Weighted clusters for the spin-1/2 Heisenberg model on a three-coordinated hexagonal net, J = (1, 0.3)

Spins 1/2 sit on an infinite three-coordinated hexagonal net. Its 3D cell has six sites (A1 to A6), and A3(0,−1,0) is A3 shifted by (0,−1,0) cells. Each cell's nine bonds form two symmetry classes:
class 1, J₁ = 1: A1–A3, A1–A3(0,−1,0), A2–A4, A2–A4(−1,−1,0), A5–A6, A5–A6(−1,0,0) (making chains)
class 2, J₂ = 0.3: A1–A2, A3–A5, A4–A6(0,0,1) (making dimers)
H = Σ J Sᵢ·Sⱼ counts each bond once, with ħ = 1. Bound the ground-state energy per site, e.

Bounds are rounded outwards (lower ones down, upper ones up). Unless stated otherwise, gaps and percentages come from the printed numbers.

Let c₁, c₂ be the means of ⟨S·S⟩ over each class. Then e = c₁ + 0.15 c₂. Adding angular momenta shows 2c₁ ≥ −1 on a two-arm star (A1, A3, A3(0,−1,0)) and 2c₁ + c₂ ≥ −5/4 on a three-arm star (A1, A2, A3, A3(0,−1,0)). Multiplying by 0.35 and 0.15 and summing gives e ≥ −0.5375.

Any state bounds e from above. These repeat a unit along the given cell vectors, perhaps with commuting or disjoint gates on top, so that interval arithmetic can evaluate them on the infinite lattice.
optimized unit | repeated by | e ≤
six unentangled spins | (1,0,0) (0,1,0) (0,0,1) | −0.2875 + 10⁻⁶
six spins with 9 commuting gates exp(−iθSᶻSᶻ), one a bond, in local axes | (1,0,0) (0,1,0) (0,0,1) | −0.4279
two 12-site clusters | (2,2,0) (1,−1,0) (0,1,1) | −0.4250
two 12-site clusters joined by four 4-site gates | (2,2,0) (1,−1,0) (0,1,1) | −0.4480

For Anderson's cluster bound, spread one cell's total couplings, 6 for c₁ and 0.9 for c₂, over the matching terms in a cluster, to make an operator W. Averaged over its symmetry copies, ⟨W⟩ = 6e in the ground state, so e ≥ λ/6 for its lowest eigenvalue λ. The weights can be tuned, and other terms added with weights that cancel over equivalent places, since neither changes that average. These are six of 44 clusters tried with tuned weights, each the best trade-off of bound and simplicity in its size range, except V, picked as a weaker contrast:
I, A1 with its three neighbours: A1, A2, A3, A3(0,−1,0)
II, A1 with its three neighbours and four further sites: A1, A2, A3, A3(0,−1,0), A1(0,1,0), A1(0,−1,0), A3(0,1,0), A3(0,−2,0)
III, a class-1 bond with its four neighbours and four further sites: A1, A3, A2, A5, A1(0,1,0), A3(0,−1,0), A2(0,1,0), A5(0,−1,0), A1(0,−1,0), A3(0,1,0)
IV, a class-1 bond with its four neighbours and six further sites: A1, A3, A2, A5, A1(0,1,0), A3(0,−1,0), A2(0,1,0), A5(0,−1,0), A6(−1,0,0), A4(−1,−1,0), A1(0,−1,0), A3(0,1,0)
V, a dodecagon: A1, A3, A5, A6, A5(1,0,0), A3(1,0,0), A1(1,0,0), A3(1,−1,0), A5(1,−1,0), A6(0,−1,0), A5(0,−1,0), A3(0,−1,0)
VI, a decagon with six of its ten neighbours: A1, A2, A4, A2(1,1,0), A1(1,1,0), A3(1,0,0), A5(1,0,0), A6, A5, A3, A4(0,0,−1), A6(0,0,1), A6(1,0,0), A6(−1,0,0), A4(1,1,0), A4(−1,−1,0)

The table has certified lower bounds on e, with the number of free weights in brackets. The gap is from a row's best bound to the best trial state's energy, relative to that energy's magnitude, 0.4480.
cluster | sites | bonds by class | equal weights | tuned weights | added pair terms | added four-site terms | gap | seconds
I | 4 | 2+1 | −0.5196 | none free | none free | none free | 16% | <0.1
II | 8 | 6+1 | −0.5124 | −0.4860 (2) | −0.4811 (6) | −0.4808 (24) | 7.3% | 0.3
III | 10 | 5+4 | −0.5115 | −0.4846 (3) | −0.4802 (12) | −0.4799 (111) | 7.1% | 1
IV | 12 | 7+4 | −0.5779 | −0.4831 (4) | −0.4788 (14) | not run | 6.9% | 0.8
V | 12 | 8+4 | −0.5399 | −0.5399 (2) | −0.5356 (5) | −0.5354 (11) | 20% | 0.6
VI | 16 | 10+6 | −0.5611 | −0.4879 (3) | −0.4765 (10) | not run | 6.4% | 27
On VI, tuned weights close 65% of the gap from −0.5611 and added pair terms 10%. The 10 sites of III beat the 12 of V by 0.0555.

Number the sites of IV from 1 to 12. Each row's terms share its weight evenly.
for | terms | equal weight | mean in a ground state of that W | tuned weight
c₁ | 1–2 | 6/7 | −0.594 | 1.95
c₁ | 1–6, 2–5 | 12/7 | −0.282 | 2.95
c₁ | 3–10, 4–9 | 12/7 | −0.746 | 0.05
c₁ | 5–12, 6–11 | 12/7 | −0.645 | 1.05
c₂ | 1–3, 2–4 | 0.45 | −0.055 | 0.6
c₂ | 5–7, 6–8 | 0.45 | −0.144 | 0.3
Equal weights let c₁ be −0.746 on 3–10 but −0.282 on the equivalent 1–6. Tuning gives these two terms the weights 0.025 and 1.5, and both means become −0.455 in a mixture of the tuned W's lowest states. For total Sᶻ = 0, 1, 2, 3, 4, W's lowest levels are −2.8984, −2.8912, −2.8699, −2.8090, −2.5951, and no other sector goes below the least of them. With these rounded weights, interval Cholesky factorization proves W ≥ −2.8985, so e ≥ −0.4831.

That optimum still tells apart operators that the lattice makes equivalent. Added terms equalize the sets (a) and (b) in turn, each the best of up to four tried, using five of the ten further free weights.
set | added terms | mean just before its turn | weight
(a) | S·S on 1–4, 2–3 | 0.144 | 0
(a) | S·S on 1–8, 2–7 | 0.137 | −0.1
(a) | S·S on 1–10, 2–9 | 0.116 | −0.3
(a) | S·S on 3–6, 4–5 | 0.170 | 0.2
(a) | S·S on 7–12, 8–11 | 0.205 | 0.2
(b) | S·S on 3–12, 4–11 | 0.146 | 0.1
(b) | S·S on 5–8, 6–7 | 0.123 | −0.1
The six earlier weights are now 2, 3, 0, 1, 0.6, 0.3. With this rounding, W ≥ −2.8740, so e ≥ −0.4790, a gain of 0.0041. With unrounded weights, the two steps bring 94% and 6% of the gain. The table's −0.4788 comes from a separate certificate, with all 14 free weights tuned to seven decimals.

The best lower bound is the table's entry for VI with added pair terms, whose certificate isn't printed. So −0.4765 ≤ e ≤ −0.4480, which is 0.1605 to 0.1890 below the unentangled state's −0.2875. Quantum Monte Carlo on 864 sites at temperature 1/40 gives an uncertified −0.4549 ± 0.0001, 76% of the way from the lower bound to the upper.
uncertified mean | optimum of cluster VI | best trial state | difference × coefficient in e
c₁ | −0.4575 | −0.4337 | 0.0238
c₂ | −0.1265 | −0.0955 | 0.0047
The last column adds up to 0.0285, which is cluster VI's gap.

Retuning cluster IV, without added terms, at other values of J₂ gives these bounds, beside its uncertified means:
J₂ | e ≥ | c₁ | c₂
−0.3 | −0.4797 | −0.46 | 0.13
−0.1 | −0.4690 | −0.47 | 0.07
0.1 | −0.4692 | −0.47 | −0.08
0.5 | −0.5056 | −0.44 | −0.26
0.7 | −0.5345 | −0.42 | −0.32
1.1 | −0.6092 | −0.37 | −0.43
Used as a trial state at another J₂, the original ground state has energy e + (0.5 c₂)(J₂ − 0.3), which can't be below that row's bound. Since e ≤ −0.4480, J₂ = 1.1 gives c₂ ≥ (−0.6092 + 0.4480)/0.4 ≥ −0.403 and J₂ = −0.1 gives c₂ ≤ (−0.4690 + 0.4480)/(−0.2) ≤ 0.105.